Charge transfer with four strictly correlated electrons on 10 sites of a simple cubic lattice

A finite lattice model has four electrons, at most one per site. The sites are A (0,2,0), B (0,0,1), C (0,1,1), D (0,2,1), E (0,3,1), F (0,1,2), G (1,1,2), H (0,2,2), J (1,2,2), K (0,3,2). The Coulomb pair energy 120/r is rounded to w = 120, 85, 69, 60, 54, 49, 40, 38 at squared distances r² = 1, 2, 3, 4, 5, 6, 9, 10. For 0 ≤ x ≤ 0.9 the mean occupations are ρ = A 0.2, B x, C 0.6, D 0.9 − x, E 0.2, F 0.5, G 0.3, H 0.7, J 0.4, K 0.2. A plan is a mixture of configurations (lists of occupied sites) with these means, and V(x) is the least mean repulsion of any plan.

The pair energies are
   B   C   D   E   F   G   H   J   K
A 54  85 120  85  54  49  60  54  54
B    120  60  40  85  69  54  49  38
C        120  60 120  85  85  69  54
D            120  85  69 120  85  85
E                 54  49  85  69 120
F                    120 120  85  60
G                         85 120  54
H                            120 120
J                                 85

Lower bounds. For a potential u on the sites, let c be the least of repulsion minus summed u over the 210 configurations. Averaging over a plan gives V(x) ≥ c + Σ u_i ρ_i(x), a line of slope u_B − u_D. Each u below is optimal at the stated x, and a configuration that attains c is in brackets.
1. At x = 0, u = (35, 0, 111, 165, 50, 108, 37, 148, 72, 37) has c = 559 − 456 = 103 (ADFH) and Σuρ = 437 − 165x, so V ≥ 540 − 165x.
2. At x = 0.9, u = (0, 56, 127, 71, 7, 117, 61, 112, 60, 27) has c = 427 − 285 = 142 (ABFH) and Σuρ = 326.1 − 15x, so V ≥ 468.1 − 15x.
3. Lines 1 and 2 cross at x ≈ 0.48, where u = (0, 24, 135, 115, 0, 111, 40, 139, 64, 28) has c = 449 − 314 = 135 (ACGH) and Σuρ = 380.5 − 91x, so V ≥ 515.5 − 91x.
4. Lines 1 and 3 cross at x ≈ 0.33, where u = (0, 3, 114, 126, 11, 111, 40, 150, 75, 39) has c = 473 − 339 = 134 (ACHJ) and Σuρ = 394.3 − 123x, so V ≥ 528.3 − 123x.
5. Lines 2 and 3 cross at x ≈ 0.62, where u = (0, 49, 138, 97, 0, 136, 69, 143, 68, 32) has c = 427 − 328 = 99 (ABFH) and Σuρ = 392.5 − 48x, so V ≥ 491.5 − 48x.
6. Lines 1 and 4 cross at x ≈ 0.28, where u = (34, 0, 111, 160, 45, 108, 37, 147, 72, 36) has c = 473 − 364 = 109 (ACHJ) and Σuρ = 430.4 − 160x, so V ≥ 539.4 − 160x.
7. Lines 3 and 5 cross at x ≈ 0.56, where u = (0, 24, 113, 97, 0, 111, 44, 143, 68, 32) has c = 427 − 278 = 149 (ABFH) and Σuρ = 357.5 − 73x, so V ≥ 506.5 − 73x.
8. Lines 2 and 5 cross at x ≈ 0.71, where u = (0, 53, 127, 71, 4, 114, 58, 106, 57, 21) has c = 427 − 273 = 154 (ABFH) and Σuρ = 316.5 − 18x, so V ≥ 470.5 − 18x.
9. Lines 1 and 6 cross at x = 0.12, where u = (35, 0, 111, 161, 46, 108, 37, 148, 72, 37) has c = 473 − 366 = 107 (ACHJ) and Σuρ = 432.6 − 161x, so V ≥ 539.6 − 161x.

Upper bounds. At both ends, and wherever the highest line changes, a plan attains it:
x = 0: 0.2 ADFH + 0.2 CDGH + 0.2 CDHJ + 0.1 CDFK + 0.1 CEGH + 0.1 DEFJ + 0.1 DFJK costs 0.2·559 + 0.2·564 + 0.2·599 + 0.1·524 + 0.1·449 + 0.1·498 + 0.1·485 = 540.
Lines 1 and 9, x = 0.4/4 = 0.1: 0.2 CDHJ + 0.2 CEGH + 0.1 ADFH + 0.1 ADFJ + 0.1 BDFH + 0.1 CDFK + 0.1 CDGH + 0.1 DFJK costs 0.2·599 + 0.2·449 + 0.1·559 + 0.1·483 + 0.1·524 + 0.1·524 + 0.1·564 + 0.1·485 = 523.5.
Lines 9 and 6, x = 0.2: 0.2 BDFH + 0.2 CEGH + 0.1 ACHJ + 0.1 ADFJ + 0.1 CDFK + 0.1 CDGH + 0.1 CDHJ + 0.1 DFJK costs 0.2·524 + 0.2·449 + 0.1·473 + 0.1·483 + 0.1·524 + 0.1·564 + 0.1·599 + 0.1·485 = 507.4.
Lines 6 and 4, x = 11.1/37 = 0.3: 0.2 ACHJ + 0.2 BDFH + 0.2 CEGH + 0.1 BDFJ + 0.1 CDFK + 0.1 CDGH + 0.1 DFJK costs 0.2·473 + 0.2·524 + 0.2·449 + 0.1·449 + 0.1·524 + 0.1·564 + 0.1·485 = 491.4.
Lines 4 and 3, x = 12.8/32 = 0.4: 0.2 ACHJ + 0.2 BDFH + 0.2 CEGH + 0.1 BDFJ + 0.1 BDFK + 0.1 CDGH + 0.1 CFJK costs 0.2·473 + 0.2·524 + 0.2·449 + 0.1·449 + 0.1·413 + 0.1·564 + 0.1·473 = 479.1.
Lines 3 and 7, x = 9/18 = 0.5: 0.2 BDFH + 0.2 CEGH + 0.1 ACGH + 0.1 ACHJ + 0.1 BCHJ + 0.1 BDFJ + 0.1 BDFK + 0.1 CFJK costs 0.2·524 + 0.2·449 + 0.1·449 + 0.1·473 + 0.1·497 + 0.1·449 + 0.1·413 + 0.1·473 = 470.
Lines 7 and 5, x = 15/25 = 0.6: 0.2 BCHJ + 0.2 CEGH + 0.1 ABFH + 0.1 ACGH + 0.1 BDFH + 0.1 BDFJ + 0.1 BDFK + 0.1 CFJK costs 0.2·497 + 0.2·449 + 0.1·427 + 0.1·449 + 0.1·524 + 0.1·449 + 0.1·413 + 0.1·473 = 462.7.
Lines 5 and 8, x = 21/30 = 0.7: 0.2 ABFH + 0.2 BCHJ + 0.2 CEGH + 0.1 BCGH + 0.1 BDFJ + 0.1 BDFK + 0.1 CFJK costs 0.2·427 + 0.2·497 + 0.2·449 + 0.1·498 + 0.1·449 + 0.1·413 + 0.1·473 = 457.9.
Lines 8 and 2, x = 2.4/3 = 0.8: 0.2 ABFH + 0.2 BCGH + 0.2 BCHJ + 0.1 BDFK + 0.1 BEFJ + 0.1 CEGH + 0.1 CFJK costs 0.2·427 + 0.2·498 + 0.2·497 + 0.1·413 + 0.1·382 + 0.1·449 + 0.1·473 = 456.1.
x = 0.9: 0.3 BCGH + 0.2 ABFH + 0.1 BCEH + 0.1 BCHJ + 0.1 BEFJ + 0.1 BFJK + 0.1 CFJK costs 0.3·498 + 0.2·427 + 0.1·444 + 0.1·497 + 0.1·382 + 0.1·402 + 0.1·473 = 454.6.
Mixing neighbouring plans attains it in between, so V is exact throughout. Its greatest sag below its end-to-end chord is 22.94, and relative to that the largest gap was 48% with 2 lines, 12% with 3 or 4, 4.6% with 5 or 6, 1.2% with 7 and 0.35% with 8.

At a kink two potentials are optimal, so their difference stops a combination of counts n from fluctuating:
x | slope | in every optimal plan
0.1 | −165 → −161 | n(DE) = 1
0.2 | −161 → −160 | n(BCFGJ) = 2
0.3 | −160 → −123 | n(ADE) = 1
0.4 | −123 → −91 | 32n(BC) + 11n(AFG) = 43
0.5 | −91 → −73 | 2n(GHJK) − 9n(D) − 11n(C) = −7, and also n(CD) = 1
0.6 | −73 → −48 | n(BCFG) = 2
0.7 | −48 → −18 | 15n(BE) + 11n(A) − 11n(F) − 15n(D) − 26n(H) = −11, and also n(ACD) = 1
0.8 | −18 → −15 | n(HK) − n(ACD) = 0
For any bias b between −160 and −123, V(x) − bx is least at x = 0.3.